A Delsarte–Yudin test of the axes through the 2-element subsets of 6 objects as a ground state of −r on ℝP⁴

N = 15 undirected axes in ℝ⁵ act as classical particles. Two at an angle θ have the distance r = sin θ. The energy E sums −r over all 105 pairs, and E₀ is its minimum. The candidate is the axes through the vectors in ℝ⁶ with 2 entries 4 and 4 entries −2, normalized, in the hyperplane of zero sum.

Bounds are rounded outwards (lower ones down, upper ones up). Unlike other decimals, differences from a bound (also as percentages) use its printed value.

Each has squared length 48. Moving j of the positive entries, in C(2, j) C(4, j) ways, lowers the dot product by 36j, so the inner product of the unit vectors is 1 − (3/4)j. For axes these inner products are squared.

With t = cos²θ, a pair has f(t) = −(1 − t)^(1/2). The zonal polynomials of ℝP⁴ are P₁ = (5t − 1)/4, P₂ = (21t² − 14t + 1)/8, P₃ = (429t³ − 495t² + 135t − 5)/64, … Decimals are calculated from unrounded values, and then rounded.
t | partners n | f | P₁ | P₂ | P₃
1/16 | 8 | −0.96824584 | −11/64 | 53/2048 | 6589/262144
1/4 | 6 | −0.8660254 | 1/16 | −19/128 | 289/4096
So E/N = ½ Σ n f = −6.4710596. The candidate's structure factors S_k = 1 + Σ n P_k are S₁ = 0, S₂ = 81/256, S₃ = 53229/32768, so it's a 1-design. Any configuration's S_k are sums of squares, and for h = Σ c_k P_k,
2E/N = 15c₀ − h(1) + Σ n (f − h) + Σ_(k≥1) c_k S_k.
A bound needs h ≤ f and c₁, c₂, … ≥ 0.

Interpolating f at its own 1/16, 1/16, 1/4, 1/4 gives Newton coefficients −0.96824584, 0.51639778, 0.15348193, 0.096619117, and h = −0.88524276 + 0.49815487 P₁ + 0.087136517 P₂ + 0.014414041 P₃. It proves E₀/N ≥ −6.49656, and misses the candidate by (c₂S₂ + c₃S₃)/2 ≈ 0.0255.

With S₁ = 0 the 14 partners have the mean t = 1/7, so Jensen's inequality suggests a tangent there. At t = 1/7, f = −0.9258201 and f′ = 0.54006172, so the tangent is h = −0.89495943 + 0.43204938 P₁. The slack f − h = (t − 1/7)² f⁽²⁾(ξ)/2 is nonnegative, like every derivative of f. Hence E₀/N ≥ (15c₀ − h(1))/2 ≈ (15 × (−0.89495943) − (−0.46291005))/2, and
−6.48075 ≤ E₀/N ≤ −6.47105.

These bounds differ by 0.00970, which is 3.4% of the 0.286 saved over random positions. Of the slack, 40.2% comes from t = 1/16 and 59.8% from t = 1/4. The candidate is not a ground state: numerical descent reaches a verified E/N ≤ −6.47860, which is below the candidate's E/N by 0.00754, or 78% of the gap. So −6.48075 ≤ E₀/N ≤ −6.47860.